Lattice gas on the Cairo pentagonal lattice, with V₁, V₂, V₃, V₅, ε_A and ε_B

The infinite Cairo pentagonal lattice has sites (0,0), (4,4) of type A and (1,−3), (−3,−1), (3,1), (−1,3) of type B, repeated with periods (8,0) and (0,8), with metric R² = x² + y². Each site has an occupation n = 0 or 1, and H = Σ V nᵢnⱼ, counting each pair once, with couplings labelled by symmetry class. A particle also costs ε_A on type A and ε_B on type B.

class | R² | example | pairs per site
1 | 8 | (5,−1) to (3,1), B–B | 1/3
2 | 10 | (0,0) to (3,1), A–B | 4/3
3 | 20 | (3,1) to (−1,3), B–B | 4/3
5 | 32 | (0,0) to (4,4), A–A | 2/3

Bound the least energy per site E₀ at each density θ from 0 to 1, for (V₁, V₂, V₃, V₅, ε_A, ε_B) = (−6, 4, 3, 2, 0, 0), (3, 2, 2, −1, 2, 0), (10, 1, 1, −3, 0, 1) and (6, 3, 2, 1, 0, 1).

With spatial averages θ = ⟨n⟩ and P = ⟨nᵢnⱼ⟩, the energy per site is E = (1/3)V₁P₁ + (4/3)V₂P₂ + (4/3)V₃P₃ + (2/3)V₅P₅ + (1/3)ε_A θ_A + (2/3)ε_B θ_B. An inequality that holds in every state of a small cluster can be averaged over all the cluster's symmetry images. That makes it a linear constraint on these moments in any configuration, periodic or not. Below, a, b, c, … are the values on a cluster's sites, in order, and brackets give the classes of their pairs. Coexisting domains of two structures attain the chord between their points (θ, E). Kanamori's method proves a chord to be E₀ by writing E minus the chord as a sum of nonnegative terms. Overall θ = (θ_A + 2θ_B)/3.

For (−6, 4, 3, 2, 0, 0), E = −2P₁ + (16/3)P₂ + 4P₃ + (4/3)P₅. A search of periodic cells suggests these structures, with moments (θ_A, θ_B, P₁, P₂, P₃, P₅):
I: the empty lattice; (0, 0, 0, 0, 0, 0); θ = 0, E = 0
II: particles only where x − y ≡ 2 mod 4 (6-site cell); (0, 1/2, 1/2, 0, 0, 0); θ = 1/3, E = −1
III: particles only where x ≡ 3, 4, 5 mod 8 (6-site cell); (1/2, 1/2, 1/2, 1/4, 0, 0); θ = 1/2, E = 1/3
IV: vacancies on type A and particles on type B; (0, 1, 1, 0, 1, 0); θ = 2/3, E = 2
V: vacancies only where x ≡ 0 mod 8 (6-site cell); (1/2, 1, 1, 1/2, 1, 0); θ = 5/6, E = 14/3
VI: the full lattice; (1, 1, 1, 1, 1, 1); θ = 1, E = 26/3

On the pair a (5,−1), b (3,1) [types BB; in class 1], L₁ = ⟨b(1−a)⟩ = θ_B − P₁ ≥ 0.
Chord I–II is exact, as E + 3θ = 2L₁ + θ_A + (16/3)P₂ + 4P₃ + (4/3)P₅ ≥ 0.
On (3,1), (−1,3) [types BB; in class 3], L₂ = ⟨(1−a)(1−b)⟩ = 1 − 2θ_B + P₃ ≥ 0.
On the right triangle a (0,0), b (3,1), c (−1,3) [types ABB; ab, ac in class 2; bc in 3], the integer N = a+b+c has ⟨N⟩ = θ_A + 2θ_B and ⟨N²⟩ = θ_A + 2θ_B + 4P₂ + 2P₃, so (N−1)(N−2) ≥ 0 gives L₃ = 1 − θ_A − 2θ_B + 2P₂ + P₃ ≥ 0.
Chord II–III is exact, as E − (8θ − 11/3) = 2L₁ + L₂ + (8/3)L₃ + (1/3)P₃ + (4/3)P₅ ≥ 0.
On (0,0), (3,1), (4,4) [types ABA; ab, bc in 2; ac in 5], (a+b+c−1)(a+b+c−2) ≥ 0 gives L₄ = 1 − 2θ_A − θ_B + 2P₂ + P₅ ≥ 0.
Chord III–IV is exact, as E − (10θ − 14/3) = 2L₁ + 2L₂ + 2L₃ + (2/3)L₄ + (2/3)P₅ ≥ 0.
On (0,0), (3,1) [types AB; in class 2], L₅ = ⟨(1−a)(1−b)⟩ = 1 − θ_A − θ_B + P₂ ≥ 0.
Chord IV–V is exact, as E − (16θ − 26/3) = (4/3)L₁ + 4L₂ + (4/3)L₄ + (8/3)L₅ + (2/3)(1 − P₁) ≥ 0.
On (0,0), (4,4) [types AA; in class 5], L₆ = ⟨(1−a)(1−b)⟩ = 1 − 2θ_A + P₅ ≥ 0.
Chord V–VI is exact, as E − (24θ − 46/3) = 4L₂ + (16/3)L₅ + (4/3)L₆ + (8/3)(1 − θ_B) + 2(1 − P₁) ≥ 0.

So at chemical potential μ the ground state has θ = 1/3 for −3 < μ < 8, θ = 1/2 for 8 < μ < 10, θ = 2/3 for 10 < μ < 16 and θ = 5/6 for 16 < μ < 24. A linear program at fixed θ also bounds E₀, starting from the range that the one-site moments leave each term alone (Fréchet's inequalities). The table gives its bound at the θ of II, III, IV and V as larger clusters are admitted, and the worst gap there, relative to the 53/27 by which II beats a random arrangement with the same θ, which has E = 26/27.

θ | 1/3 | 1/2 | 2/3 | 5/6 | gap
each term alone (Fréchet) | −1 | −1 | 11/6 | 14/3 | 68%
plus L on ≤ 3 sites | −1 | 1/3 | 2 | 14/3 | 0

For (3, 2, 2, −1, 2, 0), E = (2/3)θ_A + P₁ + (8/3)P₂ + (8/3)P₃ − (2/3)P₅. The candidates are:
I: θ = 0, E = 0
VII: particles on type A and vacancies on type B; (1, 0, 0, 0, 0, 1); θ = 1/3, E = 0
VIII: vacancies only where y ≡ 1, 3 mod 6 (18-site cell); (1, 1/3, 0, 1/3, 0, 1); θ = 5/9, E = 8/9
IX: vacancies only where x − y ≡ 2 mod 4 (6-site cell); (1, 1/2, 1/2, 1/2, 0, 1); θ = 2/3, E = 11/6
X: vacancies only where y ≡ 1 mod 6 (18-site cell); (1, 2/3, 1/3, 2/3, 1/3, 1); θ = 7/9, E = 3
VI: θ = 1, E = 19/3

On the sites of L₆, L₇ = ⟨b(1−a)⟩ = θ_A − P₅ ≥ 0.
Chord I–VII is exact, as E = (2/3)L₇ + P₁ + (8/3)P₂ + (8/3)P₃ ≥ 0.
Chord VII–VIII is exact, as E − (4θ − 4/3) = (4/3)L₃ + (2/3)L₇ + P₁ + (4/3)P₃ ≥ 0.
On (3,1), (−1,3), (1,5) [types BBB; bc in 1; ab, ac in 3], (a+b+c−1)(a+b+c−2) ≥ 0 gives L₈ = 1 − 3θ_B + P₁ + 2P₃ ≥ 0.
Chord VIII–IX is exact, as E − ((17/2)θ − 23/6) = (8/3)L₅ + (1/2)L₇ + L₈ + (2/3)P₃ + (1/6)(1 − P₅) ≥ 0.
Chord IX–X is exact, as E − ((21/2)θ − 31/6) = (2/3)L₂ + (8/3)L₅ + L₈ + (1/6)(1 − θ_A) + (2/3)(1 − P₅) ≥ 0.
On the sites of L₁, L₉ = ⟨(1−a)(1−b)⟩ = 1 − 2θ_B + P₁ ≥ 0.
Chord X–VI is exact, as E − (15θ − 26/3) = (8/3)L₂ + (8/3)L₅ + L₉ + (5/3)(1 − θ_A) + (2/3)(1 − P₅) ≥ 0.
So θ = 1/3 for 0 < μ < 4, θ = 5/9 for 4 < μ < 17/2, θ = 2/3 for 17/2 < μ < 21/2 and θ = 7/9 for 21/2 < μ < 15.

For (10, 1, 1, −3, 0, 1), E = (2/3)θ_B + (10/3)P₁ + (4/3)P₂ + (4/3)P₃ − 2P₅. The candidates are:
I: θ = 0, E = 0
VII: θ = 1/3, E = −2
VIII: θ = 5/9, E = −4/3
XI: vacancies only where x ≡ 1 mod 4 (6-site cell); (1, 1/2, 0, 1/2, 1/4, 1); θ = 2/3, E = −2/3
X: θ = 7/9, E = 8/9
VI: θ = 1, E = 14/3

Chord I–VII is exact, as E + 6θ = 2L₇ + (14/3)θ_B + (10/3)P₁ + (4/3)P₂ + (4/3)P₃ ≥ 0.
Chord VII–VIII is exact, as E − (3θ − 3) = (2/3)L₃ + (1/3)(1 − θ_A) + (10/3)P₁ + (2/3)P₃ + 2(1 − P₅) ≥ 0.
Chord VIII–XI is exact, as E − (6θ − 14/3) = (4/3)L₅ + (2/3)L₈ + (2/3)(1 − θ_A) + (8/3)P₁ + 2(1 − P₅) ≥ 0.
Chord XI–X is exact, as E − (14θ − 10) = (4/3)L₅ + (2/3)L₈ + (8/3)L₉ + (10/3)(1 − θ_A) + 2(1 − P₅) ≥ 0.
Chord X–VI is exact, as E − (17θ − 37/3) = (4/3)L₂ + (4/3)L₅ + (10/3)L₉ + (13/3)(1 − θ_A) + 2(1 − P₅) ≥ 0.
So θ = 1/3 for −6 < μ < 3, θ = 5/9 for 3 < μ < 6, θ = 2/3 for 6 < μ < 14 and θ = 7/9 for 14 < μ < 17.

For (6, 3, 2, 1, 0, 1), E = (2/3)θ_B + 2P₁ + 4P₂ + (8/3)P₃ + (2/3)P₅. The candidates are:
I: θ = 0, E = 0
XII: particles only where x ≡ 0 mod 8 (6-site cell); (1/2, 0, 0, 0, 0, 0); θ = 1/6, E = 0
XIII: particles only where x + y ≡ 0, 6, 10 mod 16 (12-site cell); (1/2, 1/4, 0, 0, 0, 1/4); θ = 1/3, E = 1/3
XIV: particles only where y ≡ 0, 1, 2 mod 6 (18-site cell); (2/3, 1/3, 0, 1/6, 0, 1/3); θ = 4/9, E = 10/9
XV: vacancies only at (5,−1), (0,0), (−5,1), (7,3), (1,5), with periods (8,8), (8,−8) (12-site cell); (3/4, 1/2, 0, 1/4, 1/4, 1/2); θ = 7/12, E = 7/3
XVI: vacancies only where 4x + 3y ≡ 0, 3, 9, 17, 19, 20, 21, 23, 31, 37 mod 40 (30-site cell); (4/5, 3/5, 1/5, 2/5, 3/10, 3/5); θ = 2/3, E = 18/5
X: θ = 7/9, E = 16/3
VI: θ = 1, E = 10

Chord I–XII is exact, as E = (2/3)θ_B + 2P₁ + 4P₂ + (8/3)P₃ + (2/3)P₅ ≥ 0.
On (5,−1), (0,0), (4,4) [types BAA; ab, ac in a further class 4, with R² = 26; bc in 5], (b+c−a)(b+c−a−1) ≥ 0 gives θ_B + P₅ − 2P₄ ≥ 0. On a (0,0), b (3,1), c (−1,3), d (4,4), e (1,5) [types ABBAB; ce in 1; ab, ac, bd, de in 2; bc, be in 3; ae, cd in 4; ad in 5], N = a+b+c+d+e has ⟨N⟩ = 2θ_A + 3θ_B and ⟨N²⟩ = 2θ_A + 3θ_B + 2P₁ + 8P₂ + 4P₃ + 2P₅ + 4P₄, so (N−1)(N−2) ≥ 0 gives 1 − 2θ_A − 3θ_B + P₁ + 4P₂ + 2P₃ + P₅ + 2P₄ ≥ 0. Adding these two cancels P₄ and leaves L₁₀ = 1 − 2θ_A − 2θ_B + P₁ + 4P₂ + 2P₃ + 2P₅ ≥ 0.
Chord XII–XIII is exact, as E − (2θ − 1/3) = (1/3)L₁₀ + (5/3)P₁ + (8/3)P₂ + 2P₃ ≥ 0.
On a (1,−3), b (5,−1), c (0,0), d (3,1), e (4,4) [types BBABA], add these lines, whose means follow the arrows:
  −2c → −2θ_A
  −b − 2(a + d) → −5θ_B
  2bd → 2P₁
  2(ac + cd) → 4P₂
  2(ab + ad) → 4P₃
  ce → P₅
  bc − be → 0, in class 4
Over 2⁵ states the least sum is −2, so L₁₁ = 2 − 2θ_A − 5θ_B + 2P₁ + 4P₂ + 4P₃ + P₅ ≥ 0.
Chord XIII–XIV is exact, as E − (7θ − 2) = L₃ + (1/3)L₄ + (1/3)L₁₁ + (4/3)P₁ + (1/3)P₃ ≥ 0.
Chord XIV–XV is exact, as E − ((44/5)θ − 14/5) = (8/5)L₃ + (2/5)L₄ + (4/15)L₆ + (8/15)L₈ + (22/15)P₁ ≥ 0.
On the sites of L₁₁, add:
  −e − 4c → −5θ_A
  −2b − 4(a + d) → −10θ_B
  bd → P₁
  2(ac + cd) + de → 5P₂
  2(ab + ad) → 4P₃
  ce → P₅
  bc − be → 0, in class 4
Over 2⁵ states the least sum is −6, so L₁₂ = 6 − 5θ_A − 10θ_B + P₁ + 5P₂ + 4P₃ + P₅ ≥ 0.
Chord XV–XVI is exact, as E − ((76/5)θ − 98/15) = (10/3)L₅ + (8/15)L₆ + (16/15)L₈ + (4/5)L₉ + (2/15)L₁₂ ≥ 0.
On a (1,−3), b (−3,−1), c (0,0), d (−5,1), e (3,1), f (−1,3), g (1,5) [types BBABBBB], add:
  −3c → −3θ_A
  −a − 2(b + d + g) − 3e − 4f → −14θ_B
  bd + fg → 2P₁
  ac + bc + ce + cf → 4P₂
  2df + ae + bf + ef + eg → 6P₃
  dg − ad → 0, in a further class 7, with R² = 52
Over 2⁷ states the least sum is −7, so L₁₃ = 7 − 3θ_A − 14θ_B + 2P₁ + 4P₂ + 6P₃ ≥ 0.
Chord XVI–X is exact, as E − ((78/5)θ − 34/5) = (52/15)L₅ + (2/3)L₆ + (14/15)L₈ + (4/5)L₉ + (2/15)L₁₃ ≥ 0.
Chord X–VI is exact, as E − (21θ − 11) = (8/3)L₂ + 4L₅ + (2/3)L₆ + 2L₉ + (5/3)(1 − θ_A) ≥ 0.
So θ = 1/6 for 0 < μ < 2, θ = 1/3 for 2 < μ < 7, θ = 4/9 for 7 < μ < 44/5, θ = 7/12 for 44/5 < μ < 76/5, θ = 2/3 for 76/5 < μ < 78/5 and θ = 7/9 for 78/5 < μ < 21.

The searches whose results were kept took 0.6 s.